Two unequal rooms joined by one door

The hard box 0 < x < 9, 0 < y < 3 has a thin hard wall at x = 5, open for 1 < y < 2. Bound the lowest levels of the continuum −∇².

Bounds, including those on the lowest level's shift, are rounded outwards (lower ones down, upper ones up). Gaps, percentages and the shift come from the printed numbers.

Without the wall, the first levels are 10π²/81 = 1.218 and 13π²/81 = 1.584. With the door shut, the first is 34π²/225 = 1.491407. At energy E, the mode sin qy with q = mπ/3 has κ = √(q² − E), and with unit value at the wall and zero at both ends, its slope drops there by D = κ(coth 5κ + coth 4κ).

Weinstein's method lowers the levels by relaxing ψ = 0 on the wall to the single condition ∫gψ dy = 0. Take g = 1 on (0, 0.75), 4 on (0.75, 1), 4 on (2, 2.25) and 1 on (2.25, 3), so that G = ∫g sin qy dy = [1 + 3 cos(3q/4) − 4 cos(q) + 4 cos(2q) − 3 cos(9q/4) − cos(3q)]/q. At E = 1.45:

m | κ | D | G | G²/D ≤
1 | 0.594455i | −4.098 | 2.142 | −1.119
3 | 2.9017 | 5.803 | 1.833 | 0.579
5 | 5.096 | 10.19 | −1.192 | 0.140
7 | 7.231 | 14.46 | 0.306 | 0.007
9 | 9.348 | 18.70 | 1.511 | 0.123
11 | 11.456 | 22.91 | −0.542 | 0.013
13 | 13.56 | 27.12 | −0.459 | 0.008
15 | 15.66 | 31.32 | 0.907 | 0.027
17 | 17.76 | 35.52 | 0.126 | 0.001
19 | 19.86 | 39.72 | −0.314 | 0.003

The modes that the table skips have G = 0. The later terms add at most 0.011, for a total of at most −0.207. A negative total means that the constraint removes the one level below E, so λ₁ ≥ 1.45. From above, let ψ solve −∇²ψ = Eψ in each room. Across the door it is piecewise linear, with 0 at the ends and 1 at 1.5. Its transform is F = [−2 sin(q) + 4 sin(3q/2) − 2 sin(2q)]/q². At E = 1.48:

m | κ | D | F | F²D ≤
1 | 0.61917i | −14.32 | 0.4887 | −3.420
3 | 2.8965 | 5.793 | −0.4053 | 0.952
5 | 5.0927 | 10.185 | 0.27226 | 0.755
7 | 7.229 | 14.46 | −0.1389 | 0.279
9 | 9.346 | 18.69 | 0.045 | 0.038
11 | 11.455 | 22.91 | −0.004 | 0.001
13 | 13.56 | 27.12 | 0.003 | 0.001
15 | 15.66 | 31.32 | −0.016 | 0.009
17 | 17.76 | 35.52 | 0.0236 | 0.020
19 | 19.86 | 39.72 | −0.019 | 0.015

The modes that the table skips have F = 0. The later terms add at most 0.021, for a total of at most −1.329. This has the sign of ∫|∇ψ|² − Eψ², so λ₁ ≤ 1.48. With several functions of each kind the sums become matrices, whose negative eigenvalues count the levels. The first row below starts afresh, with a constant g on each piece of wall and a single hat function in each door, and later rows subdivide these, most finely near the wall's tips.

functions g, ψ | λ₁ | λ₂ | λ₃ | λ₄ | λ₁'s gap/shift | time
2, 1 | 1.436 to 1.473 | 1.646 to 1.683 | 2.48 to 2.61 | 3.26 to 3.43 | 132% | 0.1 s
6, 3 | 1.4587 to 1.4676 | 1.666 to 1.677 | 2.554 to 2.584 | 3.351 to 3.397 | 32% | 0.1 s
12, 7 | 1.4621 to 1.4643 | 1.670 to 1.673 | 2.565 to 2.573 | 3.368 to 3.380 | 7.8% | 0.2 s
26, 17 | 1.46312 to 1.46330 | 1.671 to 1.672 | 2.568 to 2.570 | 3.373 to 3.375 | 0.64% | 0.3 s

The shift of λ₁ from the shut room is 0.02810 to 0.02829, and the table divides by the first. That is 10% of what removing the wall would give, with 33% of it open.